An SU(N) antiferromagnet on a graph of seven sites and nine bonds

Each site has one of N colours A, B, …, and Pᵢⱼ swaps two sites. Enclose the lowest eigenvalue E₀ of
  (a) H = 4P₁₂ + 3P₂₃ + 2P₂₄ + 2P₂₅ + 4P₂₆ + 2P₃₆ + 2P₄₆ + 3P₅₆ + 4P₆₇, with N = 3
  (b) H = 3P₁₂ + 3P₂₃ + 3P₂₄ + 3P₂₅ + P₂₆ + 3P₃₆ + 3P₄₆ + 3P₅₆ + 3P₆₇, with N = 3
  (c) H = 3P₁₂ + 4P₂₃ + 3P₂₄ + 3P₂₅ + 3P₂₆ + 3P₃₆ + P₄₆ + P₅₆ + 3P₆₇, with N = 3
  (d) H = P₁₂ + 2P₂₃ + 2P₂₄ + 2P₂₅ + 2P₂₆ + 2P₃₆ + 2P₄₆ + 2P₅₆ + P₆₇, with N = 3

Bounds are rounded outwards (lower ones down, upper ones up). Percentages come from the rounded numbers as printed.

(a) Each swap is ±1, so E₀ ≥ −26. A group of sites is classified by Young diagrams of at most N rows, written by their row lengths. The sum of the swaps of a new site with the group equals the content of the new box, its column minus its row (Jucys and Murphy). Too few colours forbid the lowest contents. Split H into the left sides of
  P₁₂ + P₂₃ + P₂₆ ≥ −2: site 2's box has content at least 1 − N = −2
  2(P₁₂ + P₂₃ + P₂₄ + P₂₅ + P₂₆) ≥ −4: site 2's box has content at least −2
  P₃₆ + P₅₆ + P₆₇ ≥ −2: site 6's box has content at least −2
  P₄₆ + P₅₆ + P₆₇ ≥ −2: site 6's box has content at least −2
  P₂₆ + P₃₆ + P₄₆ + P₅₆ + P₆₇ ≥ −2: site 6's box has content at least −2
  P₁₂ + P₆₇ ≥ −2
The shared terms add up: 1 + 1 + 2 = 4 for P₁₂; 1 + 1 + 1 + 1 = 4 for P₆₇; 1 + 2 = 3 for P₂₃; 1 + 2 + 1 = 4 for P₂₆; 1 + 1 = 2 for P₃₆, P₄₆; 1 + 1 + 1 = 3 for P₅₆. So E₀ ≥ −14.

For an upper bound, take the antisymmetric states of colours ABC on sites 1, 2 and 3; A on site 4; ABC on sites 5, 6 and 7. A swap is −1 within a group, and between groups its mean is the chance that the two colours agree. So ⟨H⟩ = 4·(−1) + 3·(−1) + 2·(1/3) + 2·(1/3) + 4·(1/3) + 2·(1/3) + 2·(1/3) + 3·(−1) + 4·(−1) = −10.

Hence −14 ≤ E₀ ≤ −10, a gap of 21% of the trial energy's depth below the spectrum's mean (at 26/3). Numerically (uncertified) E₀ ≈ −11.9275, so the lower bound has 52% of the slack.

(b) Each swap is ±1, so E₀ ≥ −25. Split H into the left sides of
  3(P₁₂ + P₂₃ + P₂₄ + P₂₅) ≥ −6: site 2's box has content at least −2
  2(P₃₆ + P₄₆ + P₅₆ + P₆₇) ≥ −4: site 6's box has content at least −2
  P₂₆ + P₃₆ + P₄₆ + P₅₆ + P₆₇ ≥ −2: site 6's box has content at least −2
Here 2 + 1 = 3 for P₃₆, P₄₆, P₅₆, P₆₇. So E₀ ≥ −12.

For an upper bound, take the antisymmetric states of colours ABC on sites 1, 2 and 3; ABC on sites 4, 5 and 6; C on site 7. So ⟨H⟩ = 3·(−1) + 3·(−1) + 3·(1/3) + 3·(1/3) + 1/3 + 3·(1/3) + 3·(−1) + 3·(−1) + 3·(1/3) = −23/3 ≤ −7.6666.

Hence −12 ≤ E₀ ≤ −7.6666, a gap of 27% of the trial energy's depth below the spectrum's mean (at 25/3). Numerically E₀ ≈ −11.5678, so the upper bound has 90% of the slack.

(c) Each swap is ±1, so E₀ ≥ −24. The swaps of two new sites with a group add up to their two contents minus their own swap, which must be 1 if their boxes share a row and −1 if they share a column. Split H into the left sides of
  P₂₃ + P₂₅ + P₃₆ + P₅₆ ≥ −2: adding 2 and 6 to {3, 5} gives at least 1 − 2 − 1 from (1, 1), −1 + 0 − 1 from (2)
  P₁₂ + P₂₃ + P₂₄ ≥ −2: site 2's box has content at least −2
  2(P₁₂ + P₂₃ + P₂₄ + P₂₅ + P₂₆) ≥ −4: site 2's box has content at least −2
  P₂₆ + P₃₆ + P₆₇ ≥ −2: site 6's box has content at least −2
  P₃₆ + P₄₆ + P₆₇ ≥ −2: site 6's box has content at least −2
  P₆₇ ≥ −1
Here 1 + 1 + 1 = 3 for P₆₇, P₃₆; 1 + 1 + 2 = 4 for P₂₃; 1 + 2 = 3 for P₂₅, P₁₂, P₂₄; 2 + 1 = 3 for P₂₆. So E₀ ≥ −13.

For an upper bound, take the antisymmetric states of colours ABC on sites 1, 2 and 4; ABC on sites 3, 6 and 7; A on site 5. So ⟨H⟩ = 3·(−1) + 4·(1/3) + 3·(−1) + 3·(1/3) + 3·(1/3) + 3·(−1) + 1/3 + 1/3 + 3·(−1) = −8.

Hence −13 ≤ E₀ ≤ −8, a gap of 31% of the trial energy's depth below the spectrum's mean (at 8). Numerically E₀ ≈ −10.8840, so the upper bound has 58% of the slack.

(d) Each swap is ±1, so E₀ ≥ −16. Split H into the left sides of
  P₂₃ + P₂₄ + P₂₅ + P₃₆ + P₄₆ + P₅₆ ≥ −3: adding 2 and 6 to {3, 4, 5} gives at least 1 + 2 − 1 from (1, 1, 1), 0 − 2 − 1 from (2, 1), −1 + 0 − 1 from (3)
  P₁₂ + P₂₃ + P₂₄ + P₂₅ + P₂₆ ≥ −2: site 2's box has content at least −2
  P₂₆ + P₃₆ + P₄₆ + P₅₆ + P₆₇ ≥ −2: site 6's box has content at least −2
Here 1 + 1 = 2 for P₂₃, P₂₄, P₂₅, P₃₆, P₄₆, P₅₆, P₂₆. So E₀ ≥ −7.

For an upper bound, take the antisymmetric states of colours A on site 1; ABC on sites 2, 3 and 4; ABC on sites 5, 6 and 7. So ⟨H⟩ = 1/3 + 2·(−1) + 2·(−1) + 2·(1/3) + 2·(1/3) + 2·(1/3) + 2·(1/3) + 2·(−1) − 1 = −4.

Hence −7 ≤ E₀ ≤ −4, a gap of 32% of the trial energy's depth below the spectrum's mean (at 16/3). Numerically E₀ ≈ −6.0000, so the upper bound has 67% of the slack.